Exactly solvable pieces for the spin-1/2 Heisenberg model on a partly triangle-decorated ruby lattice, J = (1/2, 1, 1/2)

Spins 1/2 sit on the infinite ruby lattice with an extra site joined to both ends of each bond of one kind. Its 2D cell has twelve sites (A1 to A6, B1 to B6), and A6(0,1) is A6 shifted by (0,1) cells. Each cell's 24 bonds form three symmetry classes:
class 1, J₁ = 1/2: A1–A2, A1–A4, A2–A4, A3–A5, A3–A6, A5–A6 (original bonds, making triangles)
class 2, J₂ = 1: A1–B3, A1–B6, A2–B3, A2–B5, A3–B1, A3–B2, A4–B5, A4–B6, A5–B1, A5–B4, A6–B2, A6–B4 (making hexagons)
class 3, J₃ = 1/2: A1–A3, A1–A6(0,1), A2–A5, A2–A6(1,0), A3–A4(−1,0), A4–A5(0,1) (original bonds, making hexagons)
H = Σ J Sᵢ·Sⱼ counts each bond once, with ħ = 1. Bound the ground-state energy per site, e.

Decimal bounds are rounded outwards (lower ones down, upper ones up). Gaps and percentages come from the printed numbers.

Let cₖ be the mean of ⟨S·S⟩ over class k. The classes have 1/2, 1 and 1/2 bonds per site, so e = (1/4)c₁ + c₂ + (1/4)c₃. An operator inequality on a small piece, averaged over its symmetry copies, constrains c₁, c₂ and c₃ in any state. Minimizing e under such constraints gives a lower bound. A piece's sites are numbered as listed, and a sum of spins shares its letter with its quantum number.

Single bonds allow −3/4 ≤ c₁, c₂, c₃ ≤ 1/4, so e ≥ −9/8, with the optimum c = (−3/4, −3/4, −3/4).

Stars.
(a) On the three-arm star {A1, A2, B3, B6}, K = S₂+S₃+S₄ and T = S₁+K give S₁·K = (1/2)T(T+1) − (1/2)K(K+1) − 3/8, with minimum −5/4 at (K, T) = (3/2, 1) (next −3/4 at (1/2, 0), then 1/4 at (1/2, 1)). Its bonds 1–2 (class 1) and 1–3, 1–4 (class 2) give c₁ + 2c₂ ≥ −5/4, which the last optimum's −9/4 violates.
(b) The three-arm star {A1, A3, B3, B6} has the levels of (a). Its bonds 1–3, 1–4 (class 2) and 1–2 (class 3) give 2c₂ + c₃ ≥ −5/4, which the last optimum's −9/4 violates.
By (a) and (b), e = (1/4)(c₁ + 2c₂) + (1/4)(2c₂ + c₃) ≥ −5/16 − 5/16 = −5/8, now at c = (−1/4, −1/2, −1/4).

Simplices.
(c) On the triangle {A1, A2, B3}, T = S₁+S₂+S₃ gives S₁·S₂ + S₁·S₃ + S₂·S₃ = (1/2)T(T+1) − 9/8, with minimum −3/4 at T = 1/2 (next 3/4 at 3/2). Its bonds 1–2 (class 1) and 1–3, 2–3 (class 2) give c₁ + 2c₂ ≥ −3/4, which the last optimum's −5/4 violates.
By (b) and (c), e = (1/4)(2c₂ + c₃) + (1/4)(c₁ + 2c₂) ≥ −5/16 − 3/16 = −1/2, now at c = (1/4, −1/2, −1/4).

Complete multipartite pieces.
(d) On the square {A1, A2, A4, B3} (opposite corners first), K = S₁+S₂, L = S₃+S₄ and T = K+L give K·L = (1/2)T(T+1) − (1/2)L(L+1) − (1/2)K(K+1), with minimum −2 at (K, L, T) = (1, 1, 0) (next −1 at (1, 1, 1)). Its bonds 1–3, 2–3 (class 1) and 1–4, 2–4 (class 2) give 2c₁ + 2c₂ ≥ −2, which the last optimum's −1/2 satisfies.
They gain nothing, as c = (1/4, −1/2, −1/4) still satisfies both inequalities kept for these pieces. The other is 2c₁ + 2c₃ ≥ −2, from equal weights on the square {A1, A5, A2, A3} (opposite corners first).

Pieces with weighted inner bonds gain nothing, as c = (1/4, −1/2, −1/4) still satisfies all 35 inequalities kept for these pieces, which aren't listed here.

Trial states give upper bounds.
Put A3, A5, A6, B3, B5 and B6 down and A1, A2, A4, B1, B2 and B4 up in every cell. Then 0 of 6, 12 of 12 and 6 of 6 bonds are antiparallel, so c = (1/4, −1/4, −1/4) and e ≤ −1/4 = −0.25.
On each antiparallel bond of class 2, with i up and j down, now apply exp(−2iθ SˣᵢSʸⱼ), and write s = sin θ, u = cos θ. These gates commute, and a partner of spin S shortens a site's mean spin by u^(2S). Summing 2S over a site's partners gives m = 2. With g = uᵐ⁻¹, a gated bond's ⟨S·S⟩ is multiplied by gᵢgⱼ + s(gᵢ + gⱼ), and any other's by u^(2S) for each partner that its ends don't share:
  c₁ = (1/4)u²
  c₂ = −(1/4)u² − (1/2)su
  c₃ = −(1/4)u⁴
At s = 0.51, c ≈ (0.1850, −0.4043, −0.1369) and e ≤ −0.3922.
Or isolate the bonds {A1, B3}, {A2, B5}, {A3, B1}, {A4, B6}, {A5, B4} and {A6, B2}, repeated in every cell. Rotation-averaged ground states make all other bonds vanish. So e ≤ (−6 × 3/4)/12 = −3/8 = −0.375.

Each row keeps the pieces above it, except in the last column. Gaps run from the exact fractions above to the −0.3922 of the gated state, relative to its magnitude.
pieces added | inequalities kept for these pieces (the strongest for each left side) | e ≥ | gap | e ≥ from these and single bonds
single bonds | 6 | −1.1250 | 187% | −1.1250
stars | 16 | −0.6250 | 59% | −0.6250
simplices | 2 | −0.5000 | 27% | −0.6250
complete multipartite pieces | 2 | −0.5000 | 27% | −1.0000
pieces with weighted inner bonds | 35 | −0.5000 | 27% | −0.5313
The last column also rests on:
  2c₁ + 4c₂ ≥ −3/2, from weights 1 (1–2, 1–3, 1–4, 1–5, 2–3, 4–5) on the bow tie {A1, A2, B3, A4, B6}
  2c₁ + 5c₂ + 2c₃ ≥ −11/4, from weights 2 (1–2, 1–3, 1–4, 1–5) and 1 (4–5) on the 5-site piece {A1, A3, B6, A2, B3}
  for simplices, e = (1/4)(−c₁) + (1/4)c₃ + (1/2)(c₁ + 2c₂) ≥ −1/16 − 3/16 − 3/8 = −5/8
  for complete multipartite pieces, e = (3/4)c₂ + (1/4)c₃ + (1/8)(2c₁ + 2c₂) ≥ −9/16 − 3/16 − 1/4 = −1
  for pieces with weighted inner bonds, e = (3/16)(−c₁) + (3/32)(2c₁ + 4c₂) + (1/8)(2c₁ + 5c₂ + 2c₃) ≥ −3/64 − 9/64 − 11/32 = −17/32
Of the inequalities kept in all rows together, 48 aren't printed above, as no bound in the table needs them.

So −0.5000 ≤ e ≤ −0.3922. The gated state leaves slack 0.3045 in (b) and 0.1264 in (c). Multiplied by 1/4 and 1/4, that is 71% and 29% of the gap of 0.1078. With e ≤ −0.3922, single bonds and the lettered inequalities force c₁ ≥ −0.682; −0.500 ≤ c₂ ≤ −0.034; c₃ ≤ 0.182.

Varying J₁ alone also uses:
  2c₂ + 2c₃ ≥ −3/2, from equal weights on the four-arm star {A1, A3, B3, B6, A6(0,1)}
  3c₁ ≥ −3/4, from equal weights on the triangle {A1, A2, A4}
  4c₁ + 6c₂ + 4c₃ ≥ −7/2, from weights 2 (1–2, 1–3, 1–4, 1–5, 1–6, 1–7) and 1 (4–5, 6–7) on the 7-site piece {A1, A3, A6(0,1), A2, B3, A4, B6}
The bound is then a broken line:
J₁ | optimal c | e ≥
0 to 3/4 | (1/4, −1/2, −1/4) | −9/16 + (1/8)J₁
3/4 to 9/8 | (1/12, −5/12, −1/3) | −1/2 + (1/24)J₁
9/8 to 2 | (−1/4, −1/4, −1/4) | −5/16 − (1/8)J₁